Nine quantum particles joined as a ring of nine: bounds from springs

Nine distinguishable particles of mass 1, except that number 9 has mass 4, move in the two-dimensional continuum at zero total momentum. They are bonded along 12, 19, 23, 34, 45, 56, 67, 78, 89, and H = Σpᵢ²/2mᵢ + Σ_bonds v(r), with ħ = 1. Bound the ground-state energy E for v = √r and v = r.

Bounds are rounded outwards (lower ones down, upper ones up), and the constants in their formulas in the safe direction. Percentages come from the printed numbers.

If the kinetic energy is at least Σap², with each p conjugate to its bond, then E is at least the sum of the lowest levels e(a) of ap² + v. The naive split divides each particle's 1/2m equally among its bonds. Any springs kr²/2 on the bonds give a split that wastes nothing: if their ground state has ⟨r²⟩ = D on a bond, then a = kD²/2 and p = Σₗ⟨rₗ·r⟩pₗ/⟨r²⟩ (optimized Hall–Post). In the tables D, a and e are rounded down in turn, and sums count each bond of a row. For k = 1 the normal modes' z = ω² solve (z − 3)(z³ − 6z² + 9z − 3)(2z⁴ − 15z³ + 36z² − 30z + 6) = 0, and are 0.288, 0.468, 1.19, 1.65, 2.46, 3, 3.56, 3.88, so Σω = ΣD ≈ 10.75.
bonds | naive a | D | a
12, 78 | 1/4 + 1/4 = 1/2 | 1.245542 | 0.775687
19, 89 | 1/4 + 1/16 = 5/16 | 0.984324 | 0.484446
23, 67 | 1/4 + 1/4 = 1/2 | 1.257312 | 0.790416
34, 56 | 1/4 + 1/4 = 1/2 | 1.259760 | 0.793497
45 | 1/4 + 1/4 = 1/2 | 1.260284 | 0.794157

For v = √r, scaling gives e(a) ≥ 1.51575 a^(1/5). The best springs obey k ∝ 1/D^(3/4), solved by iteration (0.08 s) and rounded.
bond | naive e | e at k = 1 | tuned k | D | a | e
12 (×2) | 1.319 | 1.44067 | 0.78 | 1.39521 | 0.75917 | 1.43448
19 (×2) | 1.201 | 1.31122 | 1 | 1.00298 | 0.50298 | 1.32110
23 (×2) | 1.319 | 1.44610 | 0.77 | 1.42946 | 0.78669 | 1.44473
34 (×2) | 1.319 | 1.44722 | 0.76 | 1.44201 | 0.79016 | 1.44600
45 | 1.319 | 1.44746 | 0.76 | 1.44343 | 0.79172 | 1.44657
Summing over bonds gives E ≥ 11.635 (naive), 12.73788 (k = 1) and 12.73919 (tuned k). Parabolas α + 0.329 kr²/2 that touch v lie above it, so envelope theory gives Σα + Σω ≤ 8.315 + 9.673 × √0.329, and E ≤ 13.864. A Gaussian with variances sD has ⟨H⟩ ≤ 2.4182/s + 10.402 s^(1/4), so E ≤ 12.815 at s = 0.944. Write it as exp(−ρ²/4s). Any function of this hyperradius ρ sees at most −0.60455∇² + 5.2630 √ρ in 16 dimensions, the operator that reproduces those terms, so E ≤ 12.802.
Thus 12.73919 ≤ E ≤ 12.802. Relative to the best upper bound, the three splits fall short by 9.1%, 0.50% and 0.49%, and the envelope misses by 8.3%. Tuning the springs closes 2% of the gap left at k = 1.

For v = r, scaling gives e(a) ≥ 1.73721 a^(1/3). The best springs obey k ∝ 1/√D, solved by iteration (0.08 s) and rounded.
bond | naive e | e at k = 1 | tuned k | D | a | e
12 (×2) | 1.378 | 1.59617 | 0.86 | 1.333869 | 0.765058 | 1.58885
19 (×2) | 1.178 | 1.36437 | 1 | 0.995732 | 0.495741 | 1.37489
23 (×2) | 1.378 | 1.60621 | 0.86 | 1.353965 | 0.788285 | 1.60477
34 (×2) | 1.378 | 1.60830 | 0.86 | 1.357865 | 0.792832 | 1.60785
45 | 1.378 | 1.60874 | 0.85 | 1.364670 | 0.791487 | 1.60694
Summing over bonds gives E ≥ 12.002 (naive), 13.95884 (k = 1) and 13.95966 (tuned k). Parabolas α + 1 kr²/2 that touch v lie above it, so envelope theory gives Σα + Σω ≤ 5.077 + 10.111 × √1, and E ≤ 15.188. A Gaussian with variances sD has ⟨H⟩ ≤ 2.5276/s + 12.698 √s, so E ≤ 14.012 at s = 0.541. Functions of its hyperradius see at most −0.63190∇² + 3.2245 ρ in 16 dimensions, so E ≤ 14.003.
Thus 13.95966 ≤ E ≤ 14.003. Relative to the best upper bound, the three splits fall short by 14%, 0.32% and 0.31%, and the envelope misses by 8.5%. Tuning the springs closes 2% of the gap left at k = 1.